An electron in a disc with a magnetic field: Temple and Lehmann bounds

In effective atomic units, H = ½(−i∇ + A)² acts in the 2D continuum region r < 3, with ψ = 0 at r = 3. The vector potential A_φ = 0.25r describes a uniform field B = 0.5. States go as e^(imφ). Enclose E, the lowest level with m = 0. Levels are counted within that sector.

Bounds, including intermediate ones, are rounded outwards (lower ones down, upper ones up). Gaps and percentages come from the printed numbers.

If E < ρ ≤ E₂, the second level, then (H − E)(H − ρ) ≥ 0. That gives Temple's E ≥ ⟨H⟩ − variance/(ρ − ⟨H⟩) whenever ⟨H⟩ < ρ. Here ½(m/r + A_φ)² = 0.03125r². Since 0.03125r² ≥ 0, and the second level without it is at least 1.692, E₂ ≥ 1.692. Rounding down, take ρ = 1.6.

Put r = 3x and write the radial function as f(x). On 0 < x < 1,
  Hf = [−16x f″ − 16f′ + 81x³ f]/(288x).
The measure is x dx, and f needs f(1) = 0. The first three basis functions are
  f₁ = 1 − x²,  Hf₁ = 2/9 + (9/32)x² − (9/32)x⁴
  f₂ = x² − x⁴,  Hf₂ = −2/9 + (8/9)x² + (9/32)x⁴ − (9/32)x⁶
  f₃ = x⁴ − x⁶,  Hf₃ = −(8/9)x² + 2x⁴ + (9/32)x⁶ − (9/32)x⁸
i, j | ⟨fᵢ, fⱼ⟩ | ⟨fᵢ, Hfⱼ⟩ | ⟨Hfᵢ, Hfⱼ⟩
1, 1 | 1/6 | 155/2304 | 60427/1658880
1, 2 | 1/24 | 401/17280 | 110027/3317760
2, 2 | 1/60 | 721/34560 | 1137089/17418240
1, 3 | 1/60 | 401/34560 | 175787/5806080
2, 3 | 1/120 | 173/12096 | 10006181/139345920
3, 3 | 1/210 | 1927/161280 | 920273/9953280

Alone, f₁ has ⟨H⟩ = 155/384 ≈ 0.4036 and variance 0.05563. Subtracting 0.05563/1.196 ≈ 0.0465 gives E ≥ 0.3571.
The 2×2 secular equation 1244160ε² − 3182400ε + 1033121 = 0 has roots 0.38156 and 2.1764 (rounded up), so E ≤ 0.38156. Lehmann's vector, which maximizes the Temple bound, is near
  f = 8f₁ − 3f₂ = 8 − 11x² + 3x⁴,
  Hf = 22/9 − (5/12)x² − (99/32)x⁴ + (27/32)x⁶,
with ⟨H⟩ = 12977/33856 ≈ 0.383300 and variance 0.003591. Subtracting 0.003591/1.217 ≈ 0.002951 gives E ≥ 0.38034.
The 3×3 secular equation ε³ − 8.64974ε² + 14.7963ε − 4.43612 ≈ 0 has roots 0.38089, 1.8007 and 6.4683 (rounded up), so E ≤ 0.38089. Lehmann's vector is near
  f = 27f₁ − 17f₂ + 5f₃ = 27 − 44x² + 22x⁴ − 5x⁶,
  Hf = 88/9 − (3445/288)x² − (19/8)x⁴ + (99/16)x⁶ − (45/32)x⁸,
with ⟨H⟩ ≈ 0.3809525 and variance 1.186e-4. Subtracting 1.186e-4/1.219 ≈ 0.0000973 gives E ≥ 0.3808552.

More polynomials close the gap, which is given relative to Δ = E₂ − E ≈ 1.40:
functions | Ritz upper | Temple with Ritz's vector | Lehmann lower | gap/Δ | seconds
1 | 0.404 | 0.357 | 0.357 | 0.034 | 0.001
2 | 0.3816 | 0.3763 | 0.3803 | 9.3e-4 | 0.002
3 | 0.380890 | 0.380763 | 0.380857 | 2.4e-5 | 0.005
4 | 0.38088311 | 0.38088152 | 0.38088261 | 3.6e-7 | 0.006
6 | 0.3808830650653 | 0.3808830650271 | 0.3808830650556 | 6.9e-12 | 0.008

The lower bound that each floor gives, with three functions (the last is min Hψ/ψ for a polynomial with one node):
floor | ρ | Lehmann
potential's minimum | 1.692 | 0.3808665
local energy | 1.78 | 0.3808824
At ρ = 1.6, raising the lower bound from 0.380857 to 0.3808830650556 closes 79% of the 3-function gap.

The sector's lowest level of H + gr² is concave in g, with slope ⟨r²⟩. Local-energy bounds put it above 0.3827343 at g = 0.001, above 0.3790283 at g = −0.001 and below 0.3808831 at g = 0. The two chords give 1.8512 ≤ ⟨r²⟩ ≤ 1.8548.